BH⁵⁺ at a bond length of 0.2: a moment bootstrap for the energy, and which identities to add

An electron moves around two fixed nuclei on the z axis: A, of charge 5, at z = −0.1, and B, of charge 1, at z = 0.1. The boron nucleus is A, not B. The electron's distances are a from A and b from B. E is the ground-state energy. In atomic units, without the constant Coulomb energy between A and B,
  H = −∇²/2 + V, with V = −5/a − 1/b.
A large variational calculation gives E ≈ −16.3479 (computed), and the continuum starts at 0. The task is to prove a lower bound without a basis set.

Use the prolate spheroidal coordinates λ = 5(a + b) and μ = 5(a − b), and let p = λ² − μ², so that λ ≥ 1, −1 ≤ μ ≤ 1 and V = 40μ/p − 60λ/p. The lowest state is unique and has no nodes, so it is a function of λ and μ. With Δ = ∇²,
  |∇λ|² = 100(λ² − 1)/p, |∇μ|² = 100(1 − μ²)/p, ∇λ·∇μ = 0, Δλ = 200λ/p, Δμ = −200μ/p.

Let ψ be the lowest state, ⟨X⟩ the mean of X with weight |ψ|², and g = ∇ ln ψ. For any function f, ⟨f(H − E)⟩ = 0, which after integrating by parts reads
  ⟨f|g|²/2 + f(V − E) − Δf/4⟩ = 0.
For any vector field Y, integrating by parts gives
  ⟨Y·g + div Y/2⟩ = 0,
where div(h∇v) = ∇h·∇v + hΔv. Here Y and ∇f must stay bounded near the charges, have no jumps, and grow at most like a power, so that no boundary term is left. The bootstrap keeps a few of these identities, forgets that they come from a wave function, and allows any probability distribution of the configuration and of g that satisfies them. The bound is the lowest energy of any allowed distribution. An identity that this distribution already satisfies can't improve it alone. One that it violates may not either, if other distributions tie with it. To prove a bound, add the identities with multipliers, so that f and Y become sums. Completing the square in g gives
  ⟨f(V − E) − Δf/4 + div Y/2 − |Y|²/(2f)⟩ ≤ 0, provided that f ≥ 0.
So if the function in these brackets is nowhere negative with E₀ in place of E, then (E − E₀)⟨f⟩ ≥ 0, and E ≥ E₀. “Proved” means that this was verified rigorously for all configurations by Bernstein subdivision. Proved bounds are rounded down, and the gaps and their percentages come from the bounds and E as printed. Limits are for ε → 0⁺, and a vanishing probability can still add to a mean that is large there. The distributions are rounded, so they meet even the kept identities only to within about 3% of their terms.

Each round scans a list of 28 simple identities for single additions, taking each f with its matching Y. It also looks for groups, by adding all the identities up to some degree and, if they gain, dropping the least useful in turn. It sets aside additions that gain too little, are numerically doubtful, or would bring more than 6 new identities or 17 in all. Of the rest it keeps the one with the largest estimate of ln(old gap/new gap)/(n + 1), even if another has a better bound. Here n is the number of identities added, and the gap is to the computed E. Any other additions shown are picked afterwards, and only if their bounds are worse and don't nearly tie. The tests on the distributions also come afterwards, and play no part in the choice.

Start with (1) and (2):
  (1) f = 1: ⟨|g|²⟩/2 + 40⟨μ/p⟩ − 60⟨λ/p⟩ − E = 0.
  (2) Y = ∇λ: ⟨∇λ·g⟩ + 100⟨λ/p⟩ = 0.
With f = 1 and Y = ∇λ, E ≥ −50 is proved, which leaves a gap of 34 to the computed E.
The allowed distribution with the lowest energy is about this one (computed), which no wave function has:
  probability 1 at λ = 1/ε + 1, μ = 0 (far away, in the midplane), with g = −∇λ
  probability 2ε at λ = 1, μ = ε − 1 (at A), with g = −∇λ

Round 1. Some of the candidate identities, tested on this distribution with E = −50:
  (3) Y = ∇μ: ⟨∇μ·g⟩ − 100⟨μ/p⟩ = 0.
    Here the left side is 0 + 100 ≈ 100.
  (4) Y = μ∇μ: ⟨μ∇μ·g⟩ + 50⟨1/p⟩ − 150⟨μ²/p⟩ = 0.
    Here the left side is 0 + 50 − 150 ≈ −100.
  (5) f = λ: ⟨λ|g|²⟩/2 − 50⟨λ/p⟩ − 60⟨λ²/p⟩ + 40⟨λμ/p⟩ − E⟨λ⟩ = 0.
    Here the left side tends to +∞.
  (6) Y = λ∇λ: ⟨λ∇λ·g⟩ + 150⟨λ²/p⟩ − 50⟨1/p⟩ = 0.
    Here the left side tends to −∞.
Adding identities to those kept so far would give (computed):
  (3) and (4): E ≥ −16.7
  (5) and (6): E ≥ −37.4
  (4): E ≥ −23.8
  (3): E ≥ −18.0
Keep (3) and (4). With f = 1 and Y = 0.563∇λ + (0.405 − 0.056μ)∇μ, E ≥ −16.67 is proved, which leaves a gap of 0.32.
The allowed distribution with the lowest energy is about this one (computed), which no wave function has:
  probability 0.84 at λ = 2.23, μ = −0.54 (0.17 from A), with g = −0.563∇λ − 0.435∇μ
  probability 0.16 at λ = 2.2, μ = 1 (on the axis, 0.12 from B), with g = −0.563∇λ − 0.349∇μ

Round 2. Some of the candidate identities, tested on this distribution with E = −16.67:
  (7) Y = μ²∇μ: ⟨μ²∇μ·g⟩ + 100⟨μ/p⟩ − 200⟨μ³/p⟩ = 0.
    Here the left side is −1.61 − 5.52 − 2.68 ≈ −9.81.
  (5) as above.
    Here the left side is 33.5 − 24.6 − 65.6 − 5.0 + 37.1 ≈ −24.6.
  (6) as above.
    Here the left side is −109 + 164 − 11 ≈ 44.
  (8) Y = μ∇λ: ⟨μ∇λ·g⟩ + 100⟨λμ/p⟩ = 0.
    Here the left side is 12.7 − 12.4 ≈ 0.3.
  (9) Y = λ∇μ: ⟨λ∇μ·g⟩ − 100⟨λμ/p⟩ = 0.
    Here the left side is −12.3 + 12.4 ≈ 0.1.
Adding identities to those kept so far would give (computed):
  (7): E ≥ −16.56
  (5) and (6): E ≥ −16.66
  (8): no gain (meaning under about 1% of what is left to gain)
  (9): no gain
Keep (7). With f = 1 and Y = 0.56∇λ + (0.41 − 0.0541μ − 0.01μ²)∇μ, E ≥ −16.57 is proved, which leaves a gap of 0.22.
The allowed distribution with the lowest energy is about this one (computed), which no wave function has:
  probability 0.703 at λ = 2.23, μ = −0.2 (0.20 from A), with g = −0.56∇λ − 0.42∇μ
  probability 0.21 at λ = 2.24, μ = −1 (on the axis, 0.12 from A), with g = −0.56∇λ − 0.454∇μ
  probability 0.087 at λ = 2.2, μ = 1 (on the axis, 0.12 from B), with g = −0.56∇λ − 0.346∇μ

Round 3. Some of the candidate identities, tested on this distribution with E = −16.57:
  (6) as above.
    Here the left side is −108 + 162 − 11 ≈ 43.
  (10) f = λ²: ⟨λ²|g|²⟩/2 + 50⟨1/p⟩ − 150⟨λ²/p⟩ − 60⟨λ³/p⟩ + 40⟨λ²μ/p⟩ − E⟨λ²⟩ = 0.
    Here the left side is 73 + 11 − 162 − 145 − 12 + 82 ≈ −153.
  (9) as above.
    Here the left side is −12.8 + 13.1 ≈ 0.3.
  (11) Y = λ²∇λ: ⟨λ²∇λ·g⟩ + 200⟨λ³/p⟩ − 100⟨λ/p⟩ = 0.
    Here the left side is −240 + 482 − 48 ≈ 194.
  (12) f = μ: ⟨μ|g|²⟩/2 + 50⟨μ/p⟩ − 60⟨λμ/p⟩ + 40⟨μ²/p⟩ − E⟨μ⟩ = 0.
    Here the left side is −3.95 − 2.91 + 7.85 + 3.23 − 4.37 ≈ −0.15.
  (8) as above.
    Here the left side is 13.2 − 13.1 ≈ 0.1.
Adding identities to those kept so far would give (computed):
  (6) and (10): E ≥ −16.418
  (9): no gain
  (10) and (11): no gain
  (8) and (12): no gain
Keep (6) and (10). Leaving one of them out would give, for example (computed):
  (10) alone: no gain
With f = 1 + 0.001λ² and Y = (0.5459 + 0.0073λ)∇λ + (0.4113 − 0.0535μ − 0.01μ²)∇μ, E ≥ −16.419 is proved, which leaves a gap of 0.071.
The allowed distribution with the lowest energy is about this one (computed), which no wave function has:
  probability 0.482 at λ = 1.76, μ = −0.2 (0.16 from A), with g = −0.557∇λ − 0.42∇μ
  probability 0.34 at λ = 5.2, μ = −1 (on the axis, 0.42 from A), with g = −0.568∇λ − 0.443∇μ
  probability 0.13 at λ = 2, μ = −1 (on the axis, 0.10 from A), with g = −0.558∇λ − 0.453∇μ
  probability 0.048 at λ = 1.7, μ = 1 (on the axis, 0.070 from B), with g = −0.557∇λ − 0.347∇μ

Round 4. Some of the candidate identities, tested on this distribution with E = −16.419:
  (13) Y = λ²∇μ: ⟨λ²∇μ·g⟩ − 100⟨λ²μ/p⟩ = 0.
    Here the left side is −19.7 + 55.1 ≈ 35.4.
  (8) as above.
    Here the left side is 27.6 − 16.7 ≈ 10.9.
Adding identities to those kept so far would give (computed):
  (13): E ≥ −16.400
  (8): E ≥ −16.406
Keep (13). With f = 1 + 0.0015λ² and Y = (0.54327 + 0.0095λ)∇λ + (0.41 − 0.0534μ + 0.0006λ² − 0.01μ²)∇μ, E ≥ −16.402 is proved, which leaves a gap of 0.054.
The allowed distribution with the lowest energy is about this one (computed), which no wave function has:
  probability 0.455 at λ = 1.7, μ = −0.2 (0.15 from A), with g = −0.557∇λ − 0.42∇μ
  probability 0.21 at λ = 4.7, μ = 1 (on the axis, 0.37 from B), with g = −0.569∇λ − 0.348∇μ
  probability 0.2 at λ = 4.7, μ = −1 (on the axis, 0.37 from A), with g = −0.569∇λ − 0.452∇μ
  probability 0.1 at λ = 1.76, μ = −1 (on the axis, 0.076 from A), with g = −0.557∇λ − 0.453∇μ
  probability 0.035 at λ = 1.8, μ = 1 (on the axis, 0.080 from B), with g = −0.558∇λ − 0.347∇μ

Round 5. Some of the candidate identities, tested on this distribution with E = −16.402:
  (14) f = λμ: ⟨λμ|g|²⟩/2 + 40⟨λμ²/p⟩ − 60⟨λ²μ/p⟩ − E⟨λμ⟩ = 0.
    Here the left side is −3.0 + 8.6 + 10.7 − 3.6 ≈ 12.7.
  (15) Y = λμ∇λ: ⟨λμ∇λ·g⟩ + 150⟨λ²μ/p⟩ − 50⟨μ/p⟩ = 0.
    Here the left side is 9.3 − 26.8 + 3.2 ≈ −14.3.
  (9) as above.
    Here the left side is −10.9 + 10.8 ≈ −0.1.
  (16) Y = μ³∇μ: ⟨μ³∇μ·g⟩ + 150⟨μ²/p⟩ − 250⟨μ⁴/p⟩ = 0.
    Here the left side is 0.05 + 13.4 − 20.7 ≈ −7.3.
  (11) as above.
    Here the left side is −587 + 631 − 47 ≈ −3.
  (5) as above.
    Here the left side is 45.2 − 23.7 − 65.3 − 4.3 + 48.2 ≈ 0.1.
Adding identities to those kept so far would give (computed):
  (14) and (15): E ≥ −16.397
  (9): no gain
  (16): E ≥ −16.391
  (11): E ≥ −16.398
  (5): E ≥ −16.399
Keep (16). With f = 1 + 0.0015λ² and Y = (0.54303 + 0.0095λ)∇λ + (0.4108 − 0.0525μ + 0.0006λ² − 0.0108μ² − 0.0012μ³)∇μ, E ≥ −16.392 is proved, which leaves a gap of 0.044.
One more round was tried, but did not end in a better proved bound.

With 9 identities, the gap is 0.13% of the first one, and 0.27% of the binding energy.